Weighted clusters for the spin-1/2 Heisenberg model in a field on a partly triangle-decorated triakis triangular lattice, J = (0.3, 1, 0.5), h = 0.8

Spins 1/2 sit on the infinite triakis triangular lattice with an extra site joined to both ends of each bond of one kind. Its 2D cell has six sites (A, B1, B2, C1 to C3), and A(1,0) is A shifted by (1,0) cells. Each cell's 15 bonds form three symmetry classes:
class 1, J₁ = 0.3: A–A(1,0), A–A(0,1), A–A(1,−1) (original bonds, making a connected net)
class 2, J₂ = 1: A–C1, A–C1(0,1), A–C2, A–C2(−1,1), A–C3, A–C3(−1,0) (making a connected net)
class 3, J₃ = 0.5: A–B1, A–B1(−1,0), A–B1(0,−1), A–B2, A–B2(1,0), A–B2(0,1) (original bonds, making a connected net)
H = Σ J Sᵢ·Sⱼ − h Σ Sᶻᵢ counts each bond once, with h = 0.8 and ħ = 1. Bound the ground-state energy per site, e.

Bounds are rounded outwards (lower ones down, upper ones up), and the levels in the term-by-term sum down. Gaps and percentages come from the printed numbers.

Let c₁, c₂, c₃ be the means of ⟨S·S⟩ over each class and m(A), m(B), m(C) those of ⟨Sᶻ⟩ over each letter's sites. Then e = 0.15 c₁ + c₂ + 0.5 c₃ − (2/15)m(A) − (4/15)m(B) − 0.4 m(C). Let each bond take the field (2/27)|J| from an A site, (8/15)|J| from a B site and 0.4 |J| from a C site. One bond splits by its total Sᶻ, with levels −0.225, 0.075, 19/360, 7/72 in class 1; −0.25 ± √(0.5² + (22/135)²), 7/540, 263/540 in class 2; −0.125 ± √(0.25² + (31/270)²), −29/1080, 299/1080 in class 3. Term by term, e ≥ −(1/2) × 0.225 − 0.7759 − 0.4002 = −1.2886.

Any state bounds e from above. These repeat a unit along the given cell vectors, perhaps with commuting or disjoint gates on top, so that interval arithmetic can evaluate them on the infinite lattice.
optimized unit | repeated by | e ≤
six unentangled spins | (1,0) (0,1) | −0.6041
six spins with 15 commuting gates exp(−iθSᶻSᶻ), one a bond, in local axes | (1,0) (0,1) | −0.6745
one 16-site and two 1-site clusters | (1,1) (1,−2) | −0.6534
one 16-site and two 1-site clusters joined by three 4-site gates | (1,1) (1,−2) | −0.6727

For Anderson's cluster bound, spread one cell's total couplings, 0.9 for c₁, 6 for c₂, 3 for c₃, −0.8 for m(A), −1.6 for m(B) and −2.4 for m(C), over the matching terms in a cluster, to make an operator W. Averaged over its symmetry copies, ⟨W⟩ = 6e in the ground state, so e ≥ λ/6 for its lowest eigenvalue λ. The weights can be tuned, and other terms added with weights that cancel over equivalent places, since neither changes that average. These are six of 50 clusters tried with tuned weights, each the best trade-off of bound and simplicity in its size range, except V, picked as a weaker contrast:
I, A with five of its 18 neighbours: A, C3(−1,0), A(−1,0), C3, B2, B1(−1,0)
II, a class-3 bond with six of its 17 neighbours: A, B1, A(1,0), A(0,1), C3, C1(0,1), B2(1,0), B2(0,1)
III, a class-2 bond with eight of its 17 neighbours: A, C1, A(0,−1), A(0,1), B2, B1(0,−1), A(−1,0), A(1,−1), C2, C3(−1,0)
IV, C1 with its two neighbours and nine further sites: C1, A(0,−1), A, B2, B1(0,−1), A(−1,0), A(1,−1), C2(−1,0), C3(0,−1), C2, C3(−1,0), C1(0,1)
V, a class-1 triangle with nine of its 37 neighbours: A, A(1,0), A(0,1), B2(1,0), B2(0,1), B2(1,1), A(1,1), A(1,−1), A(−1,1), C3, C1(0,1), C2(0,1)
VI, C1 with its two neighbours and ten further sites: C1, A, A(0,−1), B2, B1(0,−1), A(−1,0), A(1,−1), C1(0,1), C1(0,−1), C2, C2(−1,0), C3(−1,0), C3(0,−1)

The table has certified lower bounds on e, with the number of free weights in brackets. The gap is from a row's best bound to the best trial state's energy, relative to that energy's magnitude, 0.6745.
cluster | sites | bonds by class | equal weights | tuned weights | added pair terms | added three-site terms | gap | seconds
I | 6 | 1+3+4 | −0.7992 | −0.7609 (5) | −0.7604 (11) | −0.7604 (21) | 13% | 0.5
II | 8 | 3+4+7 | −0.7745 | −0.7454 (7) | −0.7453 (19) | −0.7451 (55) | 10% | 1
III | 10 | 6+6+6 | −0.8002 | −0.7244 (12) | −0.7237 (36) | −0.7233 (111) | 7.2% | 7
IV | 12 | 5+11+6 | −0.7376 | −0.7121 (15) | −0.7110 (57) | not run | 5.4% | 4
V | 12 | 9+6+9 | −0.7641 | −0.7439 (3) | −0.7411 (9) | −0.7398 (22) | 9.7% | 3
VI | 13 | 5+12+6 | −0.7344 | −0.7116 (8) | −0.7109 (28) | not run | 5.4% | 6
On VI, tuned weights close 38% of the gap from −0.7344 and added pair terms 1.2%. The 10 sites of III beat the 12 of V by 0.0165.

Number the sites of VI from 1 to 13. Each row's terms share its weight evenly.
for | terms | equal weight | mean in a ground state of that W | tuned weight
c₁ | 2–3 | 0.18 | 0.190 | 0.111
c₁ | 2–6, 2–7, 3–6, 3–7 | 0.72 | 0.180 | 0.789
c₂ | 1–2, 1–3 | 1 | −0.337 | 1.858
c₂ | 2–8, 3–9 | 1 | −0.376 | 0.864
c₂ | 2–10, 2–12, 3–11, 3–13 | 2 | −0.307 | 2.506
c₂ | 6–11, 6–12, 7–10, 7–13 | 2 | −0.433 | 0.772
c₃ | 2–4, 2–5, 3–4, 3–5 | 2 | −0.290 | 2.438
c₃ | 4–6, 5–7 | 1 | −0.322 | 0.562
m(A) | 2, 3 | −0.4 | −0.377 | −0.405
m(A) | 6, 7 | −0.4 | −0.341 | −0.395
m(B) | 4, 5 | −1.6 | 0.450 | −1.6
m(C) | 1 | −12/35 | 0.452 | −1.219
m(C) | 8, 9 | −24/35 | 0.467 | 0.358
m(C) | 10, 11, 12, 13 | −48/35 | 0.413 | −1.539
Equal weights let c₂ be −0.433 on 6–11 but −0.307 on the equivalent 2–10. Tuning gives these two terms the weights 0.19 and 0.63, and both means become −0.338 in a mixture of the tuned W's lowest states. For total Sᶻ = 1/2, 3/2, 5/2, 7/2, 9/2, W's lowest levels are −4.2502, −4.2676, −4.2693, −4.2690, −4.2691, and no other sector goes below the least of them. With these rounded weights, interval Cholesky factorization proves W ≥ −4.2694, so e ≥ −0.7116.

That optimum still tells apart operators that the lattice makes equivalent. Added terms equalize the set below, the best of up to four tried, using one of the 20 further free weights.
added terms | mean beforehand | weight
SˣSˣ + SʸSʸ on 6–8, 6–9, 7–8, 7–9 | −0.104 | −0.065
SˣSˣ + SʸSʸ on 6–10, 6–13, 7–11, 7–12 | −0.018 | 0.065
The 14 earlier weights are now 0.389, 0.511, 1.593, 0.854, 2.632, 0.921, 2.464, 0.536, −0.225, −0.575, −1.6, −0.696, 0.363, −2.067. With this rounding, W ≥ −4.2667, so e ≥ −0.7112, a gain of 0.0004. The table's −0.7109 comes from a separate certificate, with all 28 free weights tuned to seven decimals.

The best lower bound is the table's entry for VI with added pair terms, whose certificate isn't printed. So −0.7109 ≤ e ≤ −0.6745, which is 0.0704 to 0.1068 below the unentangled state's −0.6041.
uncertified mean | optimum of cluster VI | best trial state | difference × coefficient in e
c₁ | 0.1849 | 0.1874 | 0.0004
c₂ | −0.3378 | −0.3091 | 0.0287
c₃ | −0.2945 | −0.2553 | 0.0196
m(A) | −0.3810 | −0.4178 | 0.0049
m(B) | 0.4627 | 0.4919 | −0.0078
m(C) | 0.4524 | 0.4761 | −0.0095
The last column adds up to 0.0363, which differs from cluster VI's gap of 0.0364 owing to rounding.

Retuning cluster IV, without added terms, at other values of h gives these bounds, beside some of its uncertified means:
h | e ≥ | m(A) | m(B) | m(C)
0.2 | −0.5252 | −0.34 | 0.43 | 0.43
0.4 | −0.5868 | −0.35 | 0.45 | 0.44
0.6 | −0.6492 | −0.37 | 0.45 | 0.45
1 | −0.7754 | −0.38 | 0.46 | 0.45
1.2 | −0.8390 | −0.39 | 0.47 | 0.45
1.6 | −0.9669 | −0.40 | 0.47 | 0.46
Used as a trial state at another h, the original ground state has energy e + (−(1/6)m(A) − (1/3)m(B) − 0.5 m(C))(h − 0.8), which can't be below that row's bound. Since e ≤ −0.6745, h = 1.6 gives (1/6)m(A) + (1/3)m(B) + 0.5 m(C) ≤ (−0.9669 + 0.6745)/(−0.8) ≤ 0.366 and h = 0.2 gives (1/6)m(A) + (1/3)m(B) + 0.5 m(C) ≥ (−0.5252 + 0.6745)/0.6 ≥ 0.248.